Weighted clusters for the spin-1/2 Heisenberg model on the tetragonal lattice, J = (0.8, 1)

Spins 1/2 sit on the infinite tetragonal lattice (square layers in a simple stack). Its 3D cell has one site (A), and A(1,0,0) is A shifted by (1,0,0) cells. Each cell's three bonds form two symmetry classes:
class 1, J₁ = 0.8: A–A(1,0,0), A–A(0,1,0) (in a layer, making sheets)
class 2, J₂ = 1: A–A(0,0,1) (between layers, making chains)
H = Σ J Sᵢ·Sⱼ counts each bond once, with ħ = 1. Bound the ground-state energy per site, e.

Bounds are rounded outwards (lower ones down, upper ones up). Gaps and percentages come from the printed numbers.

Let c₁, c₂ be the means of ⟨S·S⟩ over each class. Then e = 1.6 c₁ + c₂. Adding angular momenta shows 2c₁ + 2c₂ ≥ −3/2 on a four-arm star (A, A(1,0,0), A(−1,0,0), A(0,0,1), A(0,0,−1)) and 4c₁ + 2c₂ ≥ −2 on a six-arm star (A, A(1,0,0), A(−1,0,0), A(0,1,0), A(0,−1,0), A(0,0,1), A(0,0,−1)). Multiplying by 0.2 and 0.3 and summing gives e ≥ −0.9000.

Any state bounds e from above. These repeat a unit along the given cell vectors, perhaps with commuting or disjoint gates on top, so that interval arithmetic can evaluate them on the infinite lattice.
optimized unit | repeated by | e ≤
two unentangled spins | (1,1,0) (1,0,1) (0,1,1) | −0.65 + 10⁻⁶
two spins with 6 commuting gates exp(−iθSᶻSᶻ), one a bond, in local axes | (1,1,0) (1,0,1) (0,1,1) | −0.7687
one 16-site cluster | (2,2,0) (2,−1,1) (1,−1,−2) | −0.7255
one 16-site cluster joined by four 4-site gates | (2,−1,−1) (1,2,1) (0,2,−2) | −0.7593

For Anderson's cluster bound, spread one cell's total couplings, 1.6 for c₁ and 1 for c₂, over the matching terms in a cluster, to make an operator W. Averaged over its symmetry copies, ⟨W⟩ = e in the ground state, so e ≥ λ for its lowest eigenvalue λ. The weights can be tuned, and other terms added with weights that cancel over equivalent places, since neither changes that average. These are six of 44 clusters tried with tuned weights, each the best trade-off of bound and simplicity in its size range, except V, picked as a weaker contrast:
I, A with four of its six neighbours: A, A(0,0,1), A(0,0,−1), A(0,1,0), A(0,−1,0)
II, A with its six neighbours: A, A(0,0,1), A(0,0,−1), A(1,0,0), A(−1,0,0), A(0,1,0), A(0,−1,0)
III, A with its six neighbours and four further sites: A, A(0,0,1), A(0,0,−1), A(0,0,2), A(0,0,−2), A(0,0,3), A(0,0,−3), A(1,0,0), A(−1,0,0), A(0,1,0), A(0,−1,0)
IV, a class-2 bond with its ten neighbours and one further site: A, A(0,0,1), A(−1,0,0), A(−1,0,1), A(1,0,0), A(1,0,1), A(0,1,0), A(0,−1,0), A(0,1,1), A(0,−1,1), A(0,0,−1), A(0,0,2), A(−1,0,−1)
V, A with its six neighbours and six further sites: A, A(0,0,1), A(0,0,−1), A(0,0,2), A(0,0,−2), A(1,0,0), A(−1,0,0), A(0,1,0), A(0,−1,0), A(1,1,0), A(1,−1,0), A(−1,1,0), A(−1,−1,0)
VI, A with its six neighbours and eight further sites: A, A(0,0,1), A(0,0,−1), A(1,0,0), A(−1,0,0), A(0,1,0), A(0,−1,0), A(1,0,1), A(1,0,−1), A(−1,0,1), A(−1,0,−1), A(0,1,1), A(0,1,−1), A(0,−1,1), A(0,−1,−1)

The table has certified lower bounds on e, with the number of free weights in brackets. The gap is from a row's best bound to the best trial state's energy, relative to that energy's magnitude, 0.7687.
cluster | sites | bonds by class | equal weights | tuned weights | added pair terms | added four-site terms | gap | seconds
I | 5 | 2+2 | −0.9963 | none free | none free | none free | 30% | <0.1
II | 7 | 4+2 | −0.8697 | none free | none free | none free | 13% | <0.1
III | 11 | 4+6 | −0.9831 | −0.8683 (2) | −0.8611 (6) | −0.8610 (24) | 12% | 0.7
IV | 13 | 9+8 | −0.9741 | −0.8649 (12) | −0.8467 (45) | not run | 10% | 26
V | 13 | 12+4 | −1.0708 | −0.8690 (2) | −0.8623 (5) | −0.8622 (13) | 12% | 2
VI | 15 | 12+10 | −0.9261 | −0.8609 (2) | −0.8477 (6) | not run | 10% | 6
On IV, tuned weights close 53% of the gap from −0.9741 and added pair terms 8.9%.

Number the sites of II from 1 to 7. Equal weights put 0.4 for c₁ on 1–4, 1–5, 1–6, 1–7; 0.5 for c₂ on 1–2, 1–3. For total Sᶻ = 1/2, 3/2, 5/2, 7/2, W's lowest levels are −0.8697, −0.8697, −0.8697, 0.6500. Interval Cholesky factorization proves W ≥ −0.8697, so e ≥ −0.8697.

The best lower bound is the table's entry for IV with added pair terms, whose certificate isn't printed. So −0.8467 ≤ e ≤ −0.7687, which is 0.1187 to 0.1967 below the unentangled state's −0.65. Quantum Monte Carlo on 1000 sites at temperature 1/40 gives an uncertified −0.7844 ± 0.0002, 80% of the way from the lower bound to the upper.
uncertified mean | optimum of cluster IV | best trial state | difference × coefficient in e
c₁ | −0.3182 | −0.2848 | 0.0534
c₂ | −0.3376 | −0.3130 | 0.0246
The last column adds up to 0.0780, which is cluster IV's gap.

Retuning cluster IV, without added terms, at other values of J₁ gives these bounds, beside its uncertified means:
J₁ | e ≥ | c₁ | c₂
0.2 | −0.5386 | −0.18 | −0.47
0.4 | −0.6280 | −0.26 | −0.42
0.6 | −0.7404 | −0.30 | −0.38
1 | −0.9962 | −0.33 | −0.33
1.2 | −1.1317 | −0.34 | −0.31
1.6 | −1.4098 | −0.35 | −0.28
Used as a trial state at another J₁, the original ground state has energy e + (2c₁)(J₁ − 0.8), which can't be below that row's bound. Since e ≤ −0.7687, J₁ = 1.6 gives c₁ ≥ (−1.4098 + 0.7687)/1.6 ≥ −0.401 and J₁ = 0.2 gives c₁ ≤ (−0.5386 + 0.7687)/(−1.2) ≤ −0.191.